Relaxation rate of a birth–death process with self-repressed production

A count n = 0, 1, 2, … rises by one at rate b(n) = 20/(n + 3) (self-repressed production) and falls by one at rate d(n) = 0.1n(n + 2) + 0.5n²/(n² + 4) (recombination with an excess partner + sigmoidal predation). Bound the generator's gap Δ, with no cut-off on n.

Bounds are rounded outwards (lower ones down, upper ones up), and the constant B in Hardy's inequality is rounded up. Percentages come from the printed bounds.

For any observable f, the differences f(n+1) − f(n) decay under a tridiagonal matrix whose row n is −d(n), a(n) = b(n) + d(n+1), −b(n+1). Constants drop out, so its lowest level is Δ. A positive trial vector with successive ratios v(n) gives Chen's Barta-type bound Δ ≥ inf κ(n), κ = a(n) − d(n)/v(n−1) − b(n+1)v(n).
With v = 1, κ = (2n⁷ + 21n⁶ + 97n⁵ + 495n⁴ + 1093n³ + 3124n² + 3408n + 4960)/[10(n + 4)(n + 3)(n² + 4)(n² + 2n + 5)], and runs 31/15, 1.65, 1.46, 1.43, 1.49, 1.60, …. Its least value is at n = 3, so Δ ≥ 1.43.

From π(n+1)/π(n) = b(n)/d(n+1), the equilibrium π runs 0.0014, 0.023, 0.110, 0.238, 0.283, 0.206, 0.098, 0.032, 0.0076, …, with median 4. Hardy's inequality gives Δ ≥ 1/(4B), where B is the largest product of a tail's probability and the resistance Σ1/(πb) between it and the median. From the unrounded π, the largest on each side are 0.134 × 3.54 for n ≤ 2 and 0.139 × 3.18 for n ≥ 6. So Δ ≥ 1/(4 × 0.475) ≥ 0.526.

To force κ ≥ x, take p(n) = b(n+1)v(n) from the pivots p(n) = a(n) − x − b(n)d(n)/p(n−1). Long values of b, d and a are shown to five digits, but used unrounded:
n | b | d | a | p at x = 1.51, rounded down | at 1.53, up
0 | 20/3 | 0 | 106/15 | 5.55 | 5.54
1 | 5 | 0.4 | 6.05 | 4.17 | 4.16
2 | 4 | 1.05 | 76/13 | 3.32 | 3.31
3 | 10/3 | 24/13 | 92/15 | 2.76 | 2.75
4 | 20/7 | 2.8 | 1378/203 | 2.37 | 2.35
5 | 2.5 | 114/29 | 7.75 | 2.09 | 2.04
6 | 20/9 | 5.25 | 8.9845 | 1.89 | 1.74
7 | 2 | 1792/265 | 178/17 | 1.8 | 1.17
8 | 20/11 | 144/17 | 12.195 | 2.12 | −2.49
9 | 5/3 | 882/85 | 2207/156 | – | –
As p(8) ≥ b(9), continue with v = 1. Then κ(9 + j) − 1.51 ≥ (20j⁷ + 1319j⁶ + 36817j⁵ + 564145j⁴ + 5122355j³ + 27519696j² + 80797888j + 99636160)/[100(j + 12)(j + 13)(j² + 20j + 104)(j² + 18j + 85)] ≥ 0, so Δ ≥ 1.51. The pivot −2.49 shows that a finite block has a level at or below 1.53, so Δ ≤ 1.53.

The same two tests, with x optimized:
pivots kept | tail v | Δ ≥ | Δ ≤ | width over the best upper bound | seconds
2 | 1 | 1.430 | 5.06 | 239% | 0.4
3 | 1 | 1.430 | 3.61 | 143% | 0.3
5 | 1 | 1.471 | 2.08 | 40% | 0.4
7 | 1 | 1.5113 | 1.596 | 5.6% | 0.3
9 | 1 | 1.51944 | 1.5233 | 0.25% | 0.4
10 | 1 | 1.51974 | 1.52027 | 0.035% | 0.3
12 | 1 | 1.51979 | 1.51980 | <0.001% | 0.4

So 1.51979 ≤ Δ ≤ 1.51980, a width of under 0.001% of the upper bound. Hardy reaches 35% of that bound, and v = 1 reaches 94%. The test function n has ⟨b⟩/Var n ≈ 2.98/1.96, about 1.00 times that bound (uncertified).